Antiferromagnetic spin-1 bosons on the star lattice at filling 1

Each site of the infinite star lattice (the 3.12.12 tiling, whose triangles are joined by link bonds) holds any number of spin-1 bosons, with Cartesian components a, b, c, total number n and total spin S. A site has 2 triangle bonds and 1 link bond.
H = −Σ_triangle K_ij − 0.1 Σ_link K_ij + Σ u_i, with K_ij = a_i†a_j + b_i†b_j + c_i†c_j + h.c. and u = 10n(n − 1) + 5(S² − 2n).
Bound e, the lowest energy per site at mean density ⟨n⟩ = 1.

Bounds and percentage ranges are rounded outwards (lower ends down, upper ends up). Gaps and other percentages come from the printed numbers.

Anderson's bound writes H as a sum of overlapping cluster Hamiltonians h, each at least its lowest level. Single bonds need no chemical potential here. Each h conserves N = Σ n, so small N can be diagonalized (levels at or near the minimum are rounded down, to certified floors). For the tail of large N, h is bounded by a sum of one-site floors, since ±K_ij ≤ n_i + n_j, and S² ≥ 0 gives u ≥ −20n + 10n².
A triangle bond has h = −K₁₂ + (10/21)(u₁ + u₂). For N = 0…4 the lowest levels are 0, −1, −2.0001, −0.916, −0.349. For whole n the floor is (100/21)n² − (221/21)n ≥ 10n − 22 on each end, so h ≥ 10N − 44, which is at least 6 from N = 5 on.
A link bond has 0.1 times the h of a triangle bond.
So e ≥ −2.0001 + 1/2 × (−0.2001) ≥ −2.101.

Trial states bound e from above. The best Gutzwiller product of one-site states that was found has probabilities P(0), P(1), … ≈ 0.248, 0.505, 0.247, <0.001, … with a condensate amplitude of 0.69. From its unrounded amplitudes, on-site energy 0.0652 and hopping −0.9937 give e ≤ −0.928. Products of clusters of 2 sites, holding 1/3 of the triangle bonds and 1/3 of the link bonds, give −1.020.

In the table, a cluster's bonds first have equal weights within a class, each with its share of its ends. Then each u, n and bond gets its own weight. The chemical potential is optimized for every entry. Sectors up to the listed N (lower for a row's smaller clusters) are certified one by one, on symmetric states, which hold the lowest level by Perron–Frobenius. A star is all the bonds at one site. A star's rim is the bonds among its tips. An asterisk means that the tail's floor is reached, so a higher N could do better. Gaps from the reweighted bounds to −1.020 are relative to T = 1.08, the size of the hopping energy in the cluster product.
clusters | sites | N ≤ | states in the largest sector | e ≥ (equal) | e ≥ (reweighted) | gap | seconds
bonds | 2, 2 | 11 | 2184 | −2.101 | −2.101 | 100% | 0.8
pairs of adjacent bonds of one class + link bonds | 3, 2 | 8 | 6582 | −1.514 | −1.512 | 46% | 0.8
triangles + link bonds | 3, 2 | 8 | 2292 | −1.432 | −1.429 | 38% | 0.4
stars | 4 | 10 | 181974 | −1.824* | −1.443* | 39% | 74
stars with their rims | 4 | 10 | 181974 | −1.375* | −1.374* | 33% | 60

For the stars with their rims, leaving the weights of n, of u or of the bonds unoptimized gives −1.374, −1.374 or −1.375. With all weights free, also making equivalent sites agree on every P(n) up to n = 4 gives −1.368. Thus −1.368 ≤ e ≤ −1.020, and the Gutzwiller bound is too high by 8.5% to 41% of T.

With the hopping scaled by s, using reweighted triangles + link bonds:
s | e ≥ | Gutzwiller e ≤
1/4 | −0.345 | −0.220
1/2 | −0.698 | −0.448
3/4 | −1.060 | −0.684
5/4 | −1.806 | −1.181
3/2 | −2.191 | −1.442
2 | −2.981 | −1.992
As e is concave in s, the true hopping energy at s = 1 is at least (−2.981 + 1.02)/1 = −1.961 and at most (−1.02 + 0.345)/0.75 = −0.9.